Testing a local energy checked on a grid for a quadratic-plus-quartic potential in three dimensions

(a) A particle in three dimensions has H = −∇² + V with V = r⁴/2 + r² (ħ²/2m = 1). E₀ is its lowest energy. The ground state has no node, so work among radial states. Here ∇²ψ = ψ″ + 2ψ′/r, with weight r². Let C be the least value of Hξ/ξ at r = 1, 2 and 3, where ξ > 0 has −ξ′/ξ = r²/2 + r/2. Prove or refute the claim E₀ ≥ C.
(b) As in (a), with V = r⁴/2 + 4r² and −ξ′/ξ = r².
(c) As in (a), with V = r⁴/2 + 9r² and −ξ′/ξ = r².

Bounds are rounded outwards (lower ones down, upper ones up). Gaps and percentages come from the rounded numbers as printed.

(a) The local energy is r⁴/2 + r² + (2r + 3/2) − (r⁴/4 + r³/2 + r²/4) = r⁴/4 − r³/2 + 3r²/4 + 2r + 3/2, with the values
  r = 1: 1/4 − 1/2 + 3/4 + 2 + 3/2 = 4
  r = 2: 4 − 4 + 3 + 4 + 3/2 = 17/2
  r = 3: 81/4 − 27/2 + 27/4 + 6 + 3/2 = 21
so C = 4. But as r → 0 it tends to 3/2, which is lower, so Barta's inequality with ξ does not give C.

For real W(r), integrating ‖ψ′ + Wψ‖² by parts gives H = A†A + U, with A = d/dr + W and U = V + div W − W², where div W = W′ + 2W/r (it is enough to treat ψ that vanish near r = 0). As A†A ≥ 0, E₀ ≥ inf U, and a number lies under U if the difference can be written with no negative term. With W = kr² + br + a, U = (1/2 − k²)r⁴ − 2bkr³ + (−2ak − b² + 1)r² + (4k − 2ab)r + 3b − a² + 2a/r, and inf U is largest near a = 0.100, b = 1.02 and k = 0.384. For W = 2r²/5 + r + 13/120,
  div W = 8r/5 + 3 + 13/(60r) and W² = 4r⁴/25 + 4r³/5 + 163r²/150 + 13r/60 + 169/14400
  U = 17r⁴/50 − 4r³/5 − 13r²/150 + 83r/60 + 43031/14400 + 13/(60r)
  r(U − 321/80) = 17r⁵/50 − 4r⁴/5 − 13r³/150 + 83r²/60 − 14749r/14400 + 13/60 = (r − 1/2)²[(r − 4/3)²(17r/50 + 13267/32640) + (2187/54400)(r − 460/243)²] + r/2880 ≥ 0
so E₀ ≥ 321/80 = 4.0125. That exceeds C, so the claim is true here.

Upper bound. The mean energy of any trial state is at least E₀. The state ψ = e^(−ar²/2) has ⟨rⁿ⁺²⟩/⟨rⁿ⟩ = (n + 3)/(2a), and kinetic energy 3a/2. So ⟨H⟩ = 3a/2 + 15/(8a²) + 3/(2a), which has a minimum near a = 1.60, and a = 5/3 gives E₀ ≤ 5/2 + 27/40 + 9/10 = 163/40 = 4.075.

A more flexible state does better. Take ψ = (1 + 2r²/5)φ with φ = e^(−21r²/20), so that ψ′/φ = −21r³/25 − 13r/10. Averaging over the normalized φ², ⟨rⁿ⁺²⟩/⟨rⁿ⟩ = 5(n + 3)/21, so ⟨r²⟩ = 5/7, ⟨r⁴⟩ = 125/147, ⟨r⁶⟩ = 625/441 and ⟨r⁸⟩ = 3125/1029. Then
  norm = ⟨4r⁴/25 + 4r²/5 + 1⟩ = 20/147 + 4/7 + 1 = 251/147
  kinetic = ⟨441r⁶/625 + 273r⁴/125 + 169r²/100⟩ = 1 + 13/7 + 169/140 = 569/140
  potential = ⟨2r⁸/25 + 14r⁶/25 + 13r⁴/10 + r²⟩ = 250/1029 + 50/63 + 325/294 + 5/7 = 17635/6174
and E₀ ≤ (569/140 + 17635/6174)/(251/147) < 4.0532.

So 4.0125 ≤ E₀ ≤ 4.0532, a gap of 1.0% of the zero-point energy. Numerically (uncertified) E₀ ≈ 4.05193. On the same scale the lower bound misses it by 0.97%, and the upper bounds 4.0750 and 4.0532 by 0.57% and 0.031%. C = 4 lies below the numerical E₀ by 1.3% of that scale.

(b) The local energy is r⁴/2 + 4r² + 4r − r⁴ = −r⁴/2 + 4r² + 4r, with the values
  r = 1: −1/2 + 4 + 4 = 15/2
  r = 2: −8 + 16 + 8 = 16
  r = 3: −81/2 + 36 + 12 = 15/2
so C = 15/2 = 7.5. But as r → 0 it tends to 0, which is lower, so Barta's inequality with ξ does not give C.

The state ψ = e^(−ar²/2) has ⟨rⁿ⁺²⟩/⟨rⁿ⟩ = (n + 3)/(2a), and kinetic energy 3a/2. So ⟨H⟩ = 3a/2 + 15/(8a²) + 6/a, which has a minimum near a = 2.26, and a = 2 gives E₀ ≤ 3 + 15/32 + 3 = 207/32 < 6.469. That is less than C, so the claim is false.

A valid lower bound. With W = br² + ar, U = (1/2 − b²)r⁴ − 2abr³ + (4 − a²)r² + 4br + 3a, and inf U is largest near a = 2.11 and b = 0.107. For W = r²/10 + 17r/8,
  div W = 2r/5 + 51/8 and W² = r⁴/100 + 17r³/40 + 289r²/64
  U = 49r⁴/100 − 17r³/40 − 33r²/64 + 2r/5 + 51/8
  U − 4039/640 = (r − 1)²(49r²/100 + 111r/200 + 81/1600) + (43/800)(r − 1/2)² ≥ 0
so E₀ ≥ 4039/640 > 6.310.

So 6.310 ≤ E₀ ≤ 6.469, a gap of 2.5% of the zero-point energy. Numerically (uncertified) E₀ ≈ 6.4084. On the same scale the lower bound misses it by 1.5%, and the upper by 0.95%. C = 7.5 lies above the numerical E₀ by 17% of that scale.

(c) The local energy is r⁴/2 + 9r² + 4r − r⁴ = −r⁴/2 + 9r² + 4r, with the values
  r = 1: −1/2 + 9 + 4 = 25/2
  r = 2: −8 + 36 + 8 = 36
  r = 3: −81/2 + 81 + 12 = 105/2
so C = 25/2 = 12.5. But as r → 0 it tends to 0, which is lower, so Barta's inequality with ξ does not give C.

The state ψ = e^(−ar²/2) has ⟨rⁿ⁺²⟩/⟨rⁿ⟩ = (n + 3)/(2a), and kinetic energy 3a/2. So ⟨H⟩ = 3a/2 + 15/(8a²) + 27/(2a), which has a minimum near a = 3.13, and a = 3 gives E₀ ≤ 9/2 + 5/24 + 9/2 = 221/24 < 9.209. That is less than C, so the claim is false.

A valid lower bound. With W = ar, U = r⁴/2 + (9 − a²)r² + 3a, and inf U is largest near a = 3.08. For W = 31r/10,
  div W = 93/10 and W² = 961r²/100
  U = r⁴/2 − 61r²/100 + 93/10
  U − 583/64 = r⁴/2 − 61r²/100 + 61/320 = (61/125)(r² − 5/8)² + 3r⁴/250 ≥ 0
so E₀ ≥ 583/64 > 9.109.

So 9.109 ≤ E₀ ≤ 9.209, a gap of 1.1% of the zero-point energy. Numerically (uncertified) E₀ ≈ 9.1987. On the same scale the lower bound misses it by 0.98%, and the upper by 0.11%. C = 12.5 lies above the numerical E₀ by 36% of that scale.